A sum of squares for the XY model on a triangle with a tail

Each site has a spin ½ with Pauli matrices X, Y, Z, and a string is a product of these. Enclose the lowest eigenvalue E₀ of
  (a) H = 2X₁X₂ + 4X₁X₃ + 2X₂X₃ + 2X₃X₄ + 2Y₁Y₂ + 2Y₁Y₃ + Y₂Y₃ + 2Y₃Y₄
  (b) H = X₁X₂ + X₁X₃ + X₂X₃ + X₃X₄ + 4Y₁Y₂ + 2Y₁Y₃ + 2Y₂Y₃ + 3Y₃Y₄
  (c) H = X₁X₂ + 2X₁X₃ + 2X₂X₃ − X₃X₄ + Y₁Y₂ − Y₁Y₃ + 3Y₂Y₃ + Y₃Y₄

Bounds are rounded outwards (lower ones down, upper ones up). Unless stated otherwise, percentages come from the rounded numbers as printed.

(a) Giving each term its own lowest eigenvalue, E₀ ≥ −17. The aim is to write the energy as a constant plus squares A†A, whose means cannot be negative. In A†A, two strings with real coefficients leave a cross term only if they commute, and a relative factor i reverses that. Take
  A₁ = 1 + 2Y₁Y₂ + 2Y₂Y₃ − 2iY₂Z₃X₄
    A₁†A₁ = 13 + 4Y₁Y₂ + 4Y₂Y₃ + 8Y₁Y₃ + 8X₃X₄
  A₂ = 4Y₁Y₃ + Y₂Y₃ − 2iY₁X₂Z₃ − 4Z₁Z₃ + 2Y₁Y₄
    A₂†A₂ = 41 + 8Y₁Y₂ + 16X₂X₃ + 32X₁X₃ + 16Y₃Y₄ + 4Y₁Y₂Y₃Y₄ + 16X₁X₂
Let W = 2A₁†A₁ + A₂†A₂, and compare it with the energy term by term:
operator | coefficient in W | in 8H
X₁X₂ | 16 | 16
X₁X₃ | 32 | 32
X₂X₃ | 16 | 16
X₃X₄ | 2·8 = 16 | 16
Y₁Y₂ | 2·4 + 8 = 16 | 16
Y₁Y₃ | 2·8 = 16 | 16
Y₂Y₃ | 2·4 = 8 | 8
Y₃Y₄ | 16 | 16
Y₁Y₂Y₃Y₄ | 4 | 0
1 | 2·13 + 41 = 67 | 0
So 8H = W − 67 − 4Y₁Y₂Y₃Y₄. As ⟨W⟩ ≥ 0 and no string's mean exceeds 1 in size, E₀ ≥ (−67 − 4)/8 = −71/8 = −8.875.

For an upper bound, take these blocks side by side (unnormalized, with Z = 1 on ↑):
  |↑↓⟩ − |↓↑⟩ on sites 1 and 2, with ⟨X₁⟩ = ⟨Y₁⟩ = ⟨X₂⟩ = ⟨Y₂⟩ = 0, ⟨X₁X₂⟩ = ⟨Y₁Y₂⟩ = −1
  |↑↓⟩ − |↓↑⟩ on sites 3 and 4, with ⟨X₃⟩ = ⟨Y₃⟩ = 0, ⟨X₃X₄⟩ = ⟨Y₃Y₄⟩ = −1
A term's mean is the product of its parts' means in the blocks. This gives ⟨H⟩ = 2·(−1) + 2·(−1) + 2·(−1) + 2·(−1) = −8.

Hence −8.875 ≤ E₀ ≤ −8, a gap of 11% of the trial energy's depth below the spectrum's mean (at 0). Numerically (uncertified) E₀ ≈ −8.7353, so the upper bound has 84% of the slack. Of the unrounded lower bound's slack in the ground state, in shares rounded to add up, the squares in turn hold 51%, 49%, and the leftover terms 0%.

(b) Term by term, E₀ ≥ −15. H is unchanged by the site permutation (1 2). Average the ground state over the group that this generates, and write ≃ between operators that then have equal means. Then H ≃ X₁X₂ + 2X₁X₃ + X₃X₄ + 4Y₁Y₂ + 4Y₁Y₃ + 3Y₃Y₄. Take
  A₁ = 1 + Y₁Y₂ + Y₁Y₃ + Y₂Y₃
    A₁² = 4 + 4Y₁Y₂ + 4Y₁Y₃ + 4Y₂Y₃ ≃ 4 + 4Y₁Y₂ + 8Y₁Y₃
  A₂ = Y₁Y₃ − iY₁X₂Z₃ − Z₁Z₃ + Y₁Y₄
    A₂†A₂ = 4 + 2X₂X₃ + 2X₁X₃ + 2Y₃Y₄ + 2X₁X₂ ≃ 4 + 4X₁X₃ + 2Y₃Y₄ + 2X₁X₂
Let W = A₁² + A₂†A₂:
operator | in W | in 2H
X₁X₂ | 2 | 2
X₁X₃ | 4 | 4
X₃X₄ | 0 | 2
Y₁Y₂ | 4 | 8
Y₁Y₃ | 8 | 8
Y₃Y₄ | 2 | 6
1 | 4 + 4 = 8 | 0
So 2H ≃ W − 8 + 2X₃X₄ + 4Y₁Y₂ + 4Y₃Y₄. Thus E₀ ≥ (−8 − 2 − 4 − 4)/2 = −9.

For an upper bound, take these blocks side by side:
  |↑↓⟩ − |↓↑⟩ on sites 1 and 2, with ⟨X₁⟩ = ⟨Y₁⟩ = ⟨X₂⟩ = ⟨Y₂⟩ = 0, ⟨X₁X₂⟩ = ⟨Y₁Y₂⟩ = −1
  |↑↓⟩ − |↓↑⟩ on sites 3 and 4, with ⟨X₃⟩ = ⟨Y₃⟩ = 0, ⟨X₃X₄⟩ = ⟨Y₃Y₄⟩ = −1
This gives ⟨H⟩ = −1 − 1 + 4·(−1) + 3·(−1) = −9. The bounds meet, so E₀ = −9.

(c) Term by term, E₀ ≥ −12. Take
  A₁ = 2X₁X₂ + 3X₁X₃ − 6Y₁Y₃ − 2Y₂Y₃ + 3iY₁X₂Z₃ + 4Z₁Z₃ − 2Y₁Y₄
    A₁†A₁ = 82 + 48X₂X₃ + 24Z₁Z₃ − 24Y₁Y₃ + 24Y₁Y₂ + 48X₁X₃ + 24Y₃Y₄ + 8Y₁Y₂Y₃Y₄ + 24X₁X₂
  A₂ = 3X₃ − X₄ + 3iY₂Z₃ + iZ₁Y₃
    A₂†A₂ = 20 − 6X₃X₄ + 18Y₂Y₃ − 6Z₁Z₃
Let W = A₁†A₁ + 4A₂†A₂:
operator | in W | in 24H
X₁X₂ | 24 | 24
X₁X₃ | 48 | 48
X₂X₃ | 48 | 48
X₃X₄ | 4·(−6) = −24 | −24
Y₁Y₂ | 24 | 24
Y₁Y₃ | −24 | −24
Y₂Y₃ | 4·18 = 72 | 72
Y₃Y₄ | 24 | 24
Z₁Z₃ | 24 + 4·(−6) = 0 | 0
Y₁Y₂Y₃Y₄ | 8 | 0
1 | 82 + 4·20 = 162 | 0
So 24H = W − 162 − 8Y₁Y₂Y₃Y₄. Thus E₀ ≥ (−162 − 8)/24 = −85/12 ≥ −7.0834.

For an upper bound, take these blocks side by side:
  3|↑↑↑⟩ + 4i|↑↑↓⟩ − 5i|↑↓↑⟩ + 2|↑↓↓⟩ + 2i|↓↑↑⟩ − 5|↓↑↓⟩ + 4|↓↓↑⟩ + 3i|↓↓↓⟩ on sites 1, 2 and 3, with ⟨X₃⟩ = 0, ⟨Y₃⟩ = 22/27, ⟨X₁X₂⟩ = 2/27, ⟨X₁X₃⟩ = −7/27, ⟨Y₁Y₂⟩ = −22/27, ⟨Y₁Y₃⟩ = 23/27, ⟨X₂X₃⟩ = −14/27, ⟨Y₂Y₃⟩ = −26/27
  |↑⟩ − i|↓⟩ on site 4, with ⟨X₄⟩ = 0, ⟨Y₄⟩ = −1
This gives ⟨H⟩ = 2/27 + 2·(−7/27) + 2·(−14/27) − 22/27 − 23/27 + 3·(−26/27) + (22/27)·(−1) = −185/27 ≤ −6.8518.

Hence −7.0834 ≤ E₀ ≤ −6.8518, a gap of 3.4% of the trial energy's depth below the spectrum's mean (at 0). Numerically E₀ ≈ −7.0376, so the upper bound has 80% of the slack. The squares hold 62%, 38%, and the leftover terms 0%.